Stability against breakup of charges (−2, +1, +3, −1, −1) of masses (5, 2, 1, 1, 1)

Five point charges move in continuous three-dimensional space, with H = Σ pᵢ²/2mᵢ + Σᵢ<ⱼ qᵢqⱼ/rᵢⱼ and ħ = 1. Particles 1 to 5 have charges −2, +1, +3, −1, −1 and masses 5, 2, 1, 1, 1. E is the bottom of the spectrum, at zero total momentum, with identical particles symmetric in space. Labels such as 12 name groups of particles. Is there a bound state, and by how much?

All bounds are rounded outwards (lower ones down, upper ones up), with T and the required −V rounded up. Percentages come from the printed numbers and, except the first trial function's, are rounded down.

By the HVZ theorem the continuum starts at the lowest breakup into two fragments. A trial energy proves binding only against lower bounds on those. A fragment with no attraction counts as 0, and a pair with attraction −g/r and ν = 1/mᵢ + 1/mⱼ has −g²/(2ν). Triples are bounded below by a verified local energy (Barta) or by their pairs, and quadruples by a splitting into triples. Upper bounds come from Gaussians or from their own breakups. Rounded outwards:
12: g = 2, ν = 0.7, energy [−2.8572, −2.8571]
13: g = 6, ν = 1.2, energy −15
24, 25: g = 1, ν = 1.5, energy [−0.3334, −0.3333]
34, 35: g = 3, ν = 2, energy −2.25
123: [−15.0213, −15.0000], not shown to be below its pair 13
124, 125: [−2.8622, −2.8571], not shown to be below its pair 12
134, 135: [−15.4458, −15.4172], at least 2.7% below its pair 13
234, 235: [−2.2531, −2.2500], not shown to be below its pair 34
245: [−0.3505, −0.3483], at least 4.4% below its pair 24
345: [−3.7408, −3.7350], at least 66% below its pair 34
1234, 1235: [−15.5213, −15.4172]
1245: [−2.8654, −2.8571]
1345: [−15.5264, −15.4380]
2345: [−3.7574, −3.7350]

The breakups, up to symmetry, are:
fragments | their charges | energy
134 + 25 | 0, 0 | [−15.7792, −15.7505]
1345 + 2 | −1, +1 | [−15.5264, −15.4380]
1234 + 5 | +1, −1 | [−15.5213, −15.4172]
245 + 13 | −1, +1 | [−15.3505, −15.3483]
123 + 45 | +2, −2 | [−15.0213, −15.0000]
345 + 12 | +1, −1 | [−6.5980, −6.5921]
124 + 35 | −2, +2 | [−5.1122, −5.1071]
2345 + 1 | +2, −2 | [−3.7574, −3.7350]
1245 + 3 | −3, +3 | [−2.8654, −2.8571]
234 + 15 | +3, −3 | [−2.2531, −2.2500]
145 + 23 | −4, +4 | 0
The lowest is 134 + 25.

A first trial function is exp(−Σ aᵢⱼrᵢⱼ²), with a₁₂ = 0.021, a₁₃ = 7.1, a₂₄ = a₂₅ = 0.066, a₃₄ = a₃₅ = 0.027 and the rest zero. Its kinetic energy is (3/2)Σaν ≈ (3/2)(0.021 × 0.7 + 7.1 × 1.2 + 2 × 0.066 × 1.5 + 2 × 0.027 × 2) ≈ 13.26. Each ⟨1/r⟩ is √(8/(πΩ)), where Ω is the pair's resistance in a network of conductances aᵢⱼ: Ω₁₂ = 16.92, Ω₁₃ = 0.1406, Ω₁₄ = Ω₁₅ = 19.32, Ω₂₃ = 16.87, Ω₂₄ = Ω₂₅ = 12.18, Ω₃₄ = Ω₃₅ = 19.25, Ω₄₅ = 21.51. The potential energy is −2 × 0.3879 − 6 × 4.256 + 4 × 0.3631 + 3 × 0.3885 − 2 × 0.4572 − 6 × 0.3637 + 0.3441 ≈ −26.45. The total, about −13.19, is 16% short of −15.7792.

Sums of such Gaussians, symmetrized and with every aᵢⱼ locally optimized as a random search adds terms, under a growing cap on their widths, give in ball arithmetic the upper bounds U. Margins are relative, and rounded down.
Gaussians | U | margin below −15.7792 | below −15.7505 (no proof) | seconds
1 | −13.36 | −15.4% | −15.2% | 0.02
4 | −15.60 | −1.14% | −0.956% | 0.1
12 | −15.72 | −0.376% | −0.194% | 0.5
35 | −15.7733 | −0.0374% | 0.144% | 1.2
100 | −15.7863 | 0.0449% | 0.227% | 3.6
300 | −15.7886 | 0.0595% | 0.241% | 23

U first passes −15.7792 with 100 Gaussians. The system is bound, by at least 0.00940. A separate splitting of H into triples gives E ≥ −16.320, so the binding energy is at most 0.570.

In the last trial state (⟨1/r⟩ is rounded so as to raise the energy, and ⟨r⟩ is uncertified):
pairs | qᵢqⱼ | ⟨1/r⟩ | ⟨r⟩ | ⟨r⟩ of the pair alone
12 | −2 | 0.38627 | 3.30 | 0.525
13 | −6 | 4.9950 | 0.300 | 0.300
14, 15 | +2 | 0.61282 | 2.55 | –
23 | +3 | 0.38316 | 3.31 | –
24, 25 | −1 | 0.52870 | 2.89 | 2.25
34, 35 | −3 | 0.62249 | 2.56 | 1.00
45 | +1 | 0.35732 | 3.66 | –
Its potential energy is thus V ≤ −31.576, and its kinetic energy is found to be T ≤ 12.681/m₁ + 0.25261/m₂ + 12.541/m₃ + 0.29308/m₄ + 0.29308/m₅. For other masses the same state, best dilated, gives E ≤ −V²/(4T). That proves binding if it's below each breakup whose fragments don't have opposite charges, since a 1/r tail binds any that do. For a fragment of three or more, lighter particles keep the lower bound, and ones f times as heavy at worst multiply it by f. For example:
change | T | E ≤ | those breakups ≥ | verdict
m₁ × 0.995 | 15.803 | −15.773 | −15.780 (134 + 25) | undecided
m₁ × 1.005 | 15.778 | −15.798 | −15.857 (134 + 25) | undecided
m₃ × 0.995 | 15.853 | −15.723 | −15.780 (134 + 25) | undecided
m₃ × 1.005 | 15.728 | −15.848 | −15.857 (134 + 25) | undecided
m₄ × 0.995 | 15.792 | −15.784 | −15.780 (134 + 25) | bound
m₄ × 1.005 | 15.789 | −15.787 | −15.857 (134 + 25) | undecided
m₄ and m₅ × 0.995 | 15.793 | −15.783 | −15.779 (134 + 25) | bound
m₄ and m₅ × 1.005 | 15.787 | −15.789 | −15.858 (134 + 25) | undecided
At the original masses it's enough that −V ≥ 31.570 > √(4 × 15.790 × 15.7792). The repulsions add up to at most 3.959 and can only raise thresholds, so they could all be 0.15% stronger.